A lower bound from an effective Hamiltonian: 6 electrons in 5 orbitals of hydrazoic acid with its N1–N2–N3 angle at 145°

Hydrazoic acid (HN₃, SMILES N=[N+]=[N-], with its heavy atoms numbered from the left), with its N1–N2–N3 angle set to 145°. Bond lengths in Å: N1–N2 1.19; N2–N3 1.12. We keep 6 electrons in 5 localized RHF/6-31G orbitals, and freeze the other 16. Filled in the mean field: 1 = σ(N1–N2), 2 = π(N2–N3), 3 = π(N1–N2). Empty: 4 = π*(N1–N2–N3), 5 = σ*(N1–N2).
H = Σ h_pq E_pq + ½ Σ (pq|rs) (E_pq E_rs − δ_qr E_ps), where E_pq = a†_p↑ a_q↑ + a†_p↓ a_q↓. It is defined by these rounded integrals, in millihartree, with h_pq = h_qp and (pq|rs) = (qp|rs) = (rs|pq). Any others are small, and are set to zero.
h11 = −4058, h22 = −2645, h33 = −2765, h44 = −2456, h55 = −2454, h15 = 77, h23 = −314, h24 = 358, h34 = 45
(11|11) = 866, (11|22) = 422, (11|33) = 565, (11|44) = 536, (11|55) = 785, (22|22) = 568, (22|33) = 334, (22|44) = 505, (22|55) = 393, (33|33) = 552, (33|44) = 444, (33|55) = 585, (44|44) = 534, (44|55) = 526, (55|55) = 792
(12|12) = 17, (13|13) = 55, (14|14) = 28, (15|15) = 179, (23|23) = 34, (24|24) = 143, (25|25) = 12, (34|34) = 121, (35|35) = 32, (45|45) = 34
(11|15) = −36, (11|23) = 74, (11|24) = −140, (11|34) = 3, (22|15) = −82, (22|23) = 8, (22|24) = 41, (22|34) = −110, (33|15) = 63, (33|23) = 23, (33|24) = −80, (33|34) = 92, (44|15) = −56, (44|23) = 30, (44|24) = −38, (44|34) = −50, (55|15) = 25, (55|23) = 56, (55|24) = −131, (55|34) = 51
(12|13) = 22, (12|14) = −19, (12|25) = −14, (12|35) = −7, (12|45) = 20, (13|14) = −14, (13|25) = −17, (13|35) = 16, (13|45) = 38, (14|25) = 15, (14|35) = 21, (14|45) = −17, (15|23) = −36, (15|24) = 35, (15|34) = 107, (23|24) = −62, (23|34) = −21, (24|34) = −9, (25|35) = 5, (25|45) = −18, (35|45) = 6

The aim is a lower bound on the lowest singlet level of one symmetry from a small matrix. The search is for the few configurations that have to be treated exactly. The exact low levels and their states were computed first, by diagonalization. No proof relies on them, but they were used to pose the problem, and help to choose the symmetry, where to start, which bounds to try or keep and when to stop. A ket such as |22ud0⟩ is the normalized, spin-adapted configuration with those occupations n1, n2, …, where u and d are single electrons that raise and lower the running spin by ½ (Condon–Shortley phases, creators in orbital order). Numbers are shown rounded, so 0.00 need not be exactly zero, and bounds are rounded outwards. Any number whose inputs aren't all shown comes from unrounded values, and a list of the lowest or largest may stop within a tie.

Setting up
Every term of H conserves the parity of n1 + n5. E₁ ≤ E₂ ≤ … are the levels of H on the 28 singlet configurations of 6 electrons with n1 + n5 even.
Measure energies from ⟨22200|H|22200⟩ = 2h11 + 2h22 + 2h33 + (11|11) + (22|22) + (33|33) + 4(11|22) + 4(11|33) + 4(22|33) − 2(12|12) − 2(13|13) − 2(23|23) = −2·4058 − 2·2645 − 2·2765 + 866 + 568 + 552 + 4·422 + 4·565 + 4·334 − 2·17 − 2·55 − 2·34 = −11878. The mean field of |22200⟩, F_pq = h_pq + Σ_r n_r [(pq|rr) − ½(pr|rq)], has F11 = −1290, F22 = −616, F33 = −504, F44 = 222, F55 = 849 and F23 = −157, with the rest at most 1 in size.
The lowest diagonal energies:
  |22200⟩ at 0
  ⟨22ud0|H|22ud0⟩ = F44 − F33 − (33|44) + 2(34|34) = 222 + 504 − 444 + 2·121 = 524 (π(N1–N2) → π*)
  ⟨2u2d0|H|2u2d0⟩ = F44 − F22 − (22|44) + 2(24|24) = 222 + 616 − 505 + 2·143 = 619 (π(N2–N3) → π*)
  |2ud20⟩ at 832

Round 1
Gershgorin's theorem, with positive weights w, comes from a square (w_g c_f ± w_f c_g)² in the amplitudes of each two coupled configurations. Outside a chosen model space, it puts H above the diagonal matrix G_f = H_ff − R_f/w_f, with R_f = Σ |H_fg| w_g over the others outside. If the model space has m configurations, then by min-max level m + 1 is at least the lowest row G_f.
Take |22200⟩ as the model space. To reach a target t, start at w = 1 and keep raising each weight to the first whole number above R_f/(H_ff − t).
Take the target t = 0.5 H_ff − 370, the best for the fold below of ten that were tried, each raised by bisection as far as limited weights allow. Six rows fall short, the worst needing 1404/632 = 2.2 for |22ud0⟩, 1049/679.5 = 1.5 for |2u2d0⟩ and 1200/786 = 1.5 for |2ud20⟩. The weights settle at 34 for |22ud0⟩; 26 for |22020⟩; 23 for |2ud20⟩; 22 for |2u2d0⟩; 16 for |u2udd⟩ and |u202d⟩; 15 for |20220⟩; 3 to 12 for 20 more. For example:
  |22ud0⟩: 524 − (202.2·26 to |22020⟩ + 193·16 to |u202d⟩ + 13062 to 16 others)/34 = −106
Let i and j run over a model space, and on the span of the other configurations let H be at least a diagonal matrix with entries b_f > e. Completing the square in their amplitudes folds them into the effective Hamiltonian M_ij = H_ij − Σ_f H_if H_fj/(b_f − e) (Löwdin's partitioning). As H − e has no more negative eigenvalues than M − e, and M falls as e rises, level k is at least the lesser of e and M's k-th eigenvalue.
Fold into |22200⟩, with b_f = 0.5 H_ff − 370 and e = −185. This e is a round value near the best one, which was found numerically. The largest terms:
  |22020⟩: coupling 121; H_ff = 1004, b_f − e = 317
  |20220⟩: coupling 143; H_ff = 1044, b_f − e = 337
  |u2udd⟩: coupling 149; H_ff = 2057, b_f − e = 843.5
  |02202⟩: coupling 179; H_ff = 3154, b_f − e = 1392
Then:
  M11 = 0 − 143²/337 − 121²/317 − 149²/843.5 − … = −185.65
So E₁ ≥ −185.7.
A configuration with the coupling v to M's eigenvector costs the bound v²/(b_f − e), against a second-order estimate of v²/(H_ff − e). Moving it into the model space should save about the difference, but moving in a low configuration may instead raise every b_f.
Candidates:
  |22ud0⟩: H_ff = 524, v = −1.4, cost 0.026, estimate 0.003
  |22020⟩: H_ff = 1004, v = 121, cost 46, estimate 12
  |2u2d0⟩: H_ff = 619, v = −1.4, cost 0.016, estimate 0.002
  |20220⟩: H_ff = 1044, v = 143, cost 61, estimate 17
  |u2udd⟩: H_ff = 2057, v = 149, cost 26, estimate 9.9
Moving in each pair, with a new scan of the targets for each:
  |22ud0⟩ and |22020⟩, with t = 0.6 H_ff − 230: E₁ ≥ −109.2
  |22ud0⟩ and |2u2d0⟩, with t = 490: E₁ ≥ −120.7
  |22ud0⟩ and |20220⟩, with t = 0.5 H_ff − 110: E₁ ≥ −120.0
  |22ud0⟩ and |u2udd⟩, with t = 180: E₁ ≥ −114.4
  |22020⟩ and |2u2d0⟩, with t = 0.6 H_ff − 270: E₁ ≥ −115.6
  |22020⟩ and |20220⟩, with t = 0.6 H_ff − 320: E₁ ≥ −99.7
  |22020⟩ and |u2udd⟩, with t = 30: E₁ ≥ −111.7
  |2u2d0⟩ and |20220⟩, with t = 0.5 H_ff − 270: E₁ ≥ −133.7
  |2u2d0⟩ and |u2udd⟩, with t = 160: E₁ ≥ −114.4
  |20220⟩ and |u2udd⟩, with t = 0.5 H_ff − 250: E₁ ≥ −110.7

Round 2
Take |22200⟩, |22020⟩ and |20220⟩ as the model space.
Take the target t = 0.6 H_ff − 320. Nine rows fall short, the worst needing 1114/530 = 2.1 for |22ud0⟩, 906/568 = 1.6 for |2u2d0⟩ and 907/653 = 1.4 for |2ud20⟩. The weights settle at 35 for |22ud0⟩; 26 for |2u2d0⟩; 22 for |2ud20⟩; 18 for |u2udd⟩; 17 for |u220d⟩, |u2dud⟩ and |u202d⟩; 4 to 16 for 18 more. For example:
  |22ud0⟩: 524 − (193·17 to |u202d⟩ + 176·17 to |u220d⟩ + 12057 to 14 others)/35 = 0.3
Fold into |22200⟩, |22020⟩ and |20220⟩, with b_f = 0.6 H_ff − 320 and e = −99.7. The largest terms:
  |22ud0⟩: couplings −1.4, −202, 88; H_ff = 524, b_f − e = 94
  |2u2d0⟩: couplings −1.4, 30, −113; H_ff = 619, b_f − e = 151
  |2ud20⟩: couplings 13, −157, −136; H_ff = 832, b_f − e = 279
  |u2udd⟩: couplings 149, 185, 0; H_ff = 2057, b_f − e = 1014
  |u202d⟩: couplings 0, −288, 0; H_ff = 2627, b_f − e = 1356
Then:
  M11 = 0 − 149²/1014 − 179²/1672 − 128²/905 − … = −65.5
  M22 = 1004 − 202²/94 − 157²/279 − 288²/1356 − … = 356.2
  M33 = 1044 − 113²/151 − 88²/94 − 136²/279 − … = 784.8
  M23 = 34 + 202·88/94 − 157·136/279 + 30·113/151 + … = 164.6
  M12 = 121 − 149·185/1014 + 13·157/279 − 128·31/905 + … = 91.2
M's lower triangle:
  |22200⟩: −65.55
  |22020⟩: 91.2, 356.2
  |20220⟩: 147.1, 164.56, 784.8
Its eigenvalues are −99.6, 303.9 and 871.1. So E₁ ≥ −99.7.
The eigenvector for E₁ is (0.98, −0.15, −0.14). Candidates:
  |22ud0⟩: H_ff = 524, v = 16.46, cost 2.9, estimate 0.43
  |2u2d0⟩: H_ff = 619, v = 9.6, cost 0.61, estimate 0.13
  |u2udd⟩: H_ff = 2057, v = 118.7, cost 14, estimate 6.5
  |u2dud⟩: H_ff = 1875, v = −121, cost 16, estimate 7.4
  |02202⟩: H_ff = 3154, v = 175.38, cost 18, estimate 9.45
Moving in each pair, with a new scan of the targets for each:
  |22ud0⟩ and |2u2d0⟩, with t = 0.5 H_ff + 130: E₁ ≥ −85.8
  |22ud0⟩ and |u2udd⟩, with t = 300: E₁ ≥ −77.0
  |22ud0⟩ and |u2dud⟩, with t = 430: E₁ ≥ −76.4
  |22ud0⟩ and |02202⟩, with t = 420: E₁ ≥ −78.8
  |2u2d0⟩ and |u2udd⟩, with t = 330: E₁ ≥ −78.1
  |2u2d0⟩ and |u2dud⟩, with t = 0.6 H_ff − 170: E₁ ≥ −80.6
  |2u2d0⟩ and |02202⟩, with t = 0.6 H_ff − 220: E₁ ≥ −81.9
  |u2udd⟩ and |u2dud⟩, with t = 250: E₁ ≥ −75.3
  |u2udd⟩ and |02202⟩, with t = 0.5 H_ff − 120: E₁ ≥ −77.6
  |u2dud⟩ and |02202⟩, with t = 0.5 H_ff − 130: E₁ ≥ −75.1

Round 3
Take |22200⟩, |22020⟩, |20220⟩, |u2dud⟩ and |02202⟩ as the model space.
Take the target t = 0.5 H_ff − 130. Four rows fall short, the worst needing 1007/392 = 2.6 for |22ud0⟩, 876/439.5 = 2.0 for |2u2d0⟩ and 904/546 = 1.7 for |2ud20⟩. The weights settle at 31 for |22ud0⟩; 25 for |2u2d0⟩; 20 for |2ud20⟩; 13 for |u220d⟩; 11 for |uud2d⟩ and |u202d⟩; 3 to 10 for 17 more. For example:
  |22ud0⟩: 524 − (109·25 to |2u2d0⟩ + 176·13 to |u220d⟩ + 7119 to 13 others)/31 = 133
Fold into |22200⟩, |22020⟩, |20220⟩, |u2dud⟩ and |02202⟩, with b_f = 0.5 H_ff − 130 and e = −75.1. The largest terms:
  |22ud0⟩: couplings −1.4, −202, 88, 107, 0; H_ff = 524, b_f − e = 207
  |2u2d0⟩: couplings −1.4, 30, −113, −30, 0; H_ff = 619, b_f − e = 255
  |2ud20⟩: couplings 13, −157, −136, −3.5, 0; H_ff = 832, b_f − e = 361
  |u2udd⟩: couplings 149, 185, 0, −208, 185; H_ff = 2057, b_f − e = 974
  |u202d⟩: couplings 0, −288, 0, 95, 0; H_ff = 2627, b_f − e = 1259
  |02022⟩: couplings 0, 179, 0, −128, 121; H_ff = 3980, b_f − e = 1935
Then:
  M11 = 0 − 149²/974 − 50²/914 − 32²/832 − … = −29.2
  M22 = 1004 − 202²/207 − 157²/361 − 288²/1259 − … = 608.6
  M33 = 1044 − 136²/361 − 113²/255 − 88²/207 − … = 876.2
  M44 = 1875 − 107²/207 − 208²/974 − 165²/914 − … = 1710.5
  M24 = −31 + 202·107/207 + 185·208/974 + 288·95/1259 + … = 143.3
M's lower triangle:
  |22200⟩: −29.2
  |22020⟩: 94.3, 608.6
  |20220⟩: 145.3, 69.86, 876.19
  |u2dud⟩: −90.4, 143.3, −57.5, 1710.5
  |02202⟩: 145.4, −50.4, −16.9, 14.4, 3075.4
Its eigenvalues are −75.1, 577.0, 920.5, 1735.9 and 3083.2. So E₁ ≥ −75.1.
The eigenvector for E₁ is (0.98, −0.14, −0.14, 0.06, −0.05). Candidates:
  |22ud0⟩: H_ff = 524, v = 20.2, cost 2.0, estimate 0.68
  |2u2d0⟩: H_ff = 619, v = 8.3, cost 0.27, estimate 0.10
  |2ud20⟩: H_ff = 832, v = 52, cost 7.6, estimate 3.0
  |u2udd⟩: H_ff = 2057, v = 100, cost 10, estimate 4.7
Moving in each pair, with a new scan of the targets for each:
  |22ud0⟩ and |2u2d0⟩, with t = 0.5 H_ff + 190: E₁ ≥ −67.5
  |22ud0⟩ and |2ud20⟩, with t = 0.6 H_ff + 10: E₁ ≥ −67.6
  |22ud0⟩ and |u2udd⟩, with t = 0.5 H_ff + 50: E₁ ≥ −66.7
  |2u2d0⟩ and |2ud20⟩, with t = 0.6 H_ff − 100: E₁ ≥ −69.1
  |2u2d0⟩ and |u2udd⟩, with t = 0.5 H_ff + 30: E₁ ≥ −67.9
  |2ud20⟩ and |u2udd⟩, with t = 310: E₁ ≥ −68.2

Round 4
Take |22200⟩, |22020⟩, |20220⟩, |u2dud⟩, |02202⟩, |22ud0⟩ and |u2udd⟩ as the model space.
Take the target t = 0.5 H_ff + 50. Four rows fall short, the worst needing 731/259.5 = 2.8 for |2u2d0⟩, 799/366 = 2.2 for |2ud20⟩ and 1130/1049 = 1.1 for |uu2dd⟩. The weights settle at 27 for |2u2d0⟩; 22 for |2ud20⟩; 10 for |uu2dd⟩ and |uud2d⟩; 7 for |ud2ud⟩ and |u022d⟩; 2 to 6 for 15 more. For example:
  |2u2d0⟩: 619 − (121·22 to |2ud20⟩ + 131·10 to |uud2d⟩ + 2875 to 11 others)/27 = 365
Fold into |22200⟩, |22020⟩, |20220⟩, |u2dud⟩, |02202⟩, |22ud0⟩ and |u2udd⟩, with b_f = 0.5 H_ff + 50 and e = −66.7. The largest terms:
  |2u2d0⟩: couplings −1.4, 30, −113, −30, 0, 109, 36; H_ff = 619, b_f − e = 426
  |2ud20⟩: couplings 13, −157, −136, −3.5, 0, −62, −43; H_ff = 832, b_f − e = 533
  |u220d⟩: couplings 1.4, 0, 0, −47, 88, 176, 33; H_ff = 1712, b_f − e = 973
  |u202d⟩: couplings 0, −288, 0, 95, 0, 193, −116; H_ff = 2627, b_f − e = 1430
  |ud2ud⟩: couplings −50, 0, 5, 165, 5, −37, 12; H_ff = 1938, b_f − e = 1086
  |02ud2⟩: couplings 0, 0, 0, −6.4, 106, 179, −70; H_ff = 3589, b_f − e = 1911
  |02022⟩: couplings 0, 179, 0, −128, 121, 0, 149; H_ff = 3980, b_f − e = 2107
Then:
  M11 = 0 − 50²/1086 − 32²/1004 − 35²/1216 − … = −5.4
  M22 = 1004 − 288²/1430 − 157²/533 − 179²/2107 − … = 875.1
  M33 = 1044 − 136²/533 − 113²/426 − 179²/2243 − … = 952.9
  M44 = 1875 − 165²/1086 − 128²/2107 − 95²/1430 − … = 1820.0
  M27 = 185.3 − 288·116/1430 − 179·149/2107 − 157·43/533 + … = 133.6
M's lower triangle:
  |22200⟩: −5.4
  |22020⟩: 122.57, 875.145
  |20220⟩: 143.7, −1.55, 952.9
  |u2dud⟩: −123.8, −4.3, −6.7, 1820.0
  |02202⟩: 174.6, −13.6, −15.3, −25.5, 3115.8
  |22ud0⟩: −2.8, −192.31, 97.87, 115.2, −27.3, 410.3
  |u2udd⟩: 149.3, 133.62, −13.55, −183.6, 174.9, −105.68, 2003.7
Its lowest eigenvalues are −66.7, 320.8, 925.05, 992.6 and 1709.6. So E₁ ≥ −66.7.

A trial state for E₁
Let ψ be the normalized lowest state in a trial space of selected configurations, with the mean μ (an upper bound), the residual r = (H − μ)ψ and the variance σ² = |r|². Select |22200⟩, |22020⟩, |20220⟩, |u2dud⟩, |02202⟩, |22ud0⟩ and |u2udd⟩. Then μ = −55.37 and σ² = 10500. Here ψ = 0.98|22200⟩ − 0.12|20220⟩ − 0.10|22020⟩ + 0.06|u2dud⟩ − 0.05|u2udd⟩ − 0.05|02202⟩ − 0.04|22ud0⟩.
The largest |r| are 50 on |2ud20⟩, 40 on |02022⟩ and 40 on |ud2ud⟩. Totals above each cut:
  above 30: four configurations, gain 4.4, share 65%
  above 20: seven configurations, gain 5.3, share 87%
  above 10: 12 configurations, gain 5.8, share 98%
Here the gains are second-order estimates, and the shares are parts of |r|². Add all above 20, and then any whose new residuals are above it, which takes the trial space from seven to 16 configurations. Then μ = −61.5 and σ² = 1090.

Result
So E₁ lies in [−66.7, −61.5], a window of 5.2. Diagonalization gives E₁ = −62.11 and E₂ = 335 (computed).

A second case: 6 electrons in a triplet, with the same Hamiltonian

The aim is a lower bound on the lowest triplet level of one symmetry from a small matrix. The search is for the few configurations that have to be treated exactly. Again the exact levels and states were used to pose the problem, and help to choose the symmetry, where to start, which bounds to try or keep and when to stop.

Setting up
Every term of H conserves the parity of n1 + n5. E₁ ≤ E₂ ≤ … are the levels of H on the 21 triplet configurations of 6 electrons with n1 + n5 even.
Measure energies from ⟨22uu0|H|22uu0⟩ = −11596. The mean field of |22uu0⟩ has F11 = −1305.5, F22 = −499.5, F33 = −396.5, F44 = 105.5, F55 = 789, F15 = −101.5, F23 = −134, F24 = 49.5 and F34 = −72.
The lowest diagonal energies:
  |22uu0⟩ at 0
  ⟨2u2u0|H|2u2u0⟩ = F33 − F22 + ½(33|33) − (22|33) + ½(23|23) − ½(24|24) + ½(34|34) = −396.5 + 499.5 + ½·552 − 334 + ½·34 − ½·143 + ½·121 = 51 (π(N2–N3) → π(N1–N2))
  ⟨2uu20|H|2uu20⟩ = F44 − F22 + ½(44|44) − (22|44) − ½(23|23) + ½(24|24) + ½(34|34) = 105.5 + 499.5 + ½·534 − 505 − ½·34 + ½·143 + ½·121 = 482 (π(N2–N3) → π*)
  |u220u⟩ at 1072, |u2udu⟩ at 1516

Round 1
Take |22uu0⟩ as the model space.
Take the target t = −40, the best for the fold below of ten that were tried, each raised by bisection as far as limited weights allow. Two rows fall short, needing 654/91 = 7.2 for |2u2u0⟩ and 744/522 = 1.4 for |2uu20⟩. The weights settle at 8 for |2u2u0⟩; 2 for |2uu20⟩; 1 elsewhere. For example:
  |2u2u0⟩: 51 − (179 to |0u2u2⟩ + 99 to |uuu2d⟩ + 378 to 14 others)/8 = −31
Fold into |22uu0⟩, with b_f = G_f and e = −166. This e is a round value near the best one, which was found numerically. The largest terms:
  |2u2u0⟩: coupling 127; H_ff = 51, b_f − e = 135
  |u2uud⟩: coupling −118; H_ff = 1562, b_f − e = 855
  |u2duu⟩: coupling −83; H_ff = 1525, b_f − e = 782
  |02uu2⟩: coupling 179; H_ff = 3065, b_f − e = 2700
Then:
  M11 = 0 − 127²/135 − 118²/855 − 179²/2700 − … = −167.4
So E₁ ≥ −167.4.
Candidates:
  |2u2u0⟩: H_ff = 51, v = 127, cost 120, estimate 74
  |u2uud⟩: H_ff = 1562, v = −117.8, cost 16, estimate 8.0
  |0u2u2⟩: H_ff = 3232, v = 0, cost 0, estimate 0
Moving in each one, with a new scan of the targets for each:
  |2u2u0⟩, with t = 230: E₁ ≥ −148.2
  |u2uud⟩, with t = −30: E₁ ≥ −161.6
  |0u2u2⟩, with t = −10: E₁ ≥ −160.2

Round 2
Take |22uu0⟩ and |2u2u0⟩ as the model space.
Take the target t = 230. One row falls short, needing 741/252 = 2.9 for |2uu20⟩. The weights settle at 3 for |2uu20⟩; 1 elsewhere. For example:
  |2uu20⟩: 482 − (179 to |0uu22⟩ + 84 to |uuu2d⟩ + 477 to 13 others)/3 = 235
Fold into |22uu0⟩ and |2u2u0⟩, with b_f = G_f and e = −148.2. The largest terms:
  |u2uud⟩: couplings −118, 33; H_ff = 1562, b_f − e = 1088
  |u2duu⟩: couplings −83, 30; H_ff = 1525, b_f − e = 983
  |uuu2d⟩: couplings 23, −99; H_ff = 2044, b_f − e = 1411
  |02uu2⟩: couplings 179, 0; H_ff = 3065, b_f − e = 2682
  |0u2u2⟩: couplings 0, 179; H_ff = 3232, b_f − e = 2617
Then:
  M11 = 0 − 118²/1088 − 179²/2682 − 83²/983 − … = −39.7
  M22 = 51 − 179²/2617 − 99²/1411 − 76²/1235 − … = 17.4
  M12 = 127 + 118·33/1088 + 83·30/983 + 35·76/1235 + … = 133.9
M's lower triangle:
  |22uu0⟩: −39.7
  |2u2u0⟩: 133.9, 17.4
Its eigenvalues are −148.1 and 125.8. So E₁ ≥ −148.2.
The eigenvector for E₁ is (0.78, −0.63). Candidates:
  |2uu20⟩: H_ff = 482, v = 13.7, cost 0.49, estimate 0.30
  |u2uud⟩: H_ff = 1562, v = −112.6, cost 12, estimate 7.4
  |u2duu⟩: H_ff = 1525, v = −83.4, cost 7.1, estimate 4.2
  |ud2uu⟩: H_ff = 1588, v = 3.3, cost 0.014, estimate 0.006
  |udu2u⟩: H_ff = 1921, v = 75, cost 4.6, estimate 2.7
Moving in each pair, with a new scan of the targets for each, but keeping equal weights where they do nearly as well:
  |2uu20⟩ and |u2uud⟩, with equal weights: E₁ ≥ −140.4
  |2uu20⟩ and |u2duu⟩, with equal weights: E₁ ≥ −142.3
  |2uu20⟩ and |ud2uu⟩, with equal weights: E₁ ≥ −145.3
  |2uu20⟩ and |udu2u⟩, with equal weights: E₁ ≥ −143.7
  |u2uud⟩ and |u2duu⟩, with t = 240: E₁ ≥ −140.3
  |u2uud⟩ and |ud2uu⟩, with t = 260: E₁ ≥ −140.6
  |u2uud⟩ and |udu2u⟩, with t = 250: E₁ ≥ −138.7
  |u2duu⟩ and |ud2uu⟩, with t = 260: E₁ ≥ −143.1
  |u2duu⟩ and |udu2u⟩, with t = 250: E₁ ≥ −140.4
  |ud2uu⟩ and |udu2u⟩, with t = 270: E₁ ≥ −143.9

Round 3
Take |22uu0⟩, |2u2u0⟩, |u2uud⟩ and |udu2u⟩ as the model space.
Take the target t = 250. One row falls short, needing 680/232 = 2.9 for |2uu20⟩. The weights settle at 3 for |2uu20⟩; 1 elsewhere. For example:
  |2uu20⟩: 482 − (179 to |0uu22⟩ + 84 to |uuu2d⟩ + 417 to 11 others)/3 = 255
Fold into |22uu0⟩, |2u2u0⟩, |u2uud⟩ and |udu2u⟩, with b_f = G_f and e = −138.7. The largest terms:
  |u2udu⟩: couplings −21, 12, 67, 70; H_ff = 1516, b_f − e = 1045
  |u2duu⟩: couplings −83, 30, 120, 13.5; H_ff = 1525, b_f − e = 1107
  |uu2ud⟩: couplings 22, 15, 130, 0; H_ff = 1673, b_f − e = 933
  |uuu2d⟩: couplings 23, −99, 34, 136; H_ff = 2044, b_f − e = 1572
  |02uu2⟩: couplings 179, 0, −46, −3.5; H_ff = 3065, b_f − e = 2722
  |0u2u2⟩: couplings 0, 179, 42, −49; H_ff = 3232, b_f − e = 2697
Then:
  M11 = 0 − 179²/2722 − 83²/1107 − 38²/754 − … = −24.6
  M22 = 51 − 179²/2697 − 99²/1572 − 61²/1245 − … = 24.6
  M33 = 1561.7 − 130²/933 − 120²/1107 − 67²/1045 − … = 1522.0
  M44 = 1921 − 136²/1572 − 110²/1502 − 69²/828 − … = 1877.2
  M24 = −75.7 + 99·136/1572 + 41·69/828 + 61·66/1245 + … = −60.2
M's lower triangle:
  |22uu0⟩: −24.6
  |2u2u0⟩: 127.84, 24.6
  |u2uud⟩: −109.6, 27.1, 1522.0
  |udu2u⟩: 39.1, −60.2, −21.7, 1877.2
Its eigenvalues are −138.7, 128.2, 1528.2 and 1881.5. So E₁ ≥ −138.7.

A trial state for E₁
Select |22uu0⟩, |2u2u0⟩, |u2uud⟩ and |udu2u⟩. Then μ = −114.29 and σ² = 46300. Here ψ = 0.78|22uu0⟩ − 0.63|2u2u0⟩ + 0.07|u2uud⟩ − 0.04|udu2u⟩.
The largest |r| are 136 on |02uu2⟩, 108 on |0u2u2⟩ and 77 on |uuu2d⟩. Add all above 50, which takes the trial space from four to eight configurations. Then μ = −129.7 and σ² = 5010.

Result
So E₁ lies in [−138.7, −129.7], a window of 9. Diagonalization gives E₁ = −132.98 and E₂ = 134 (computed).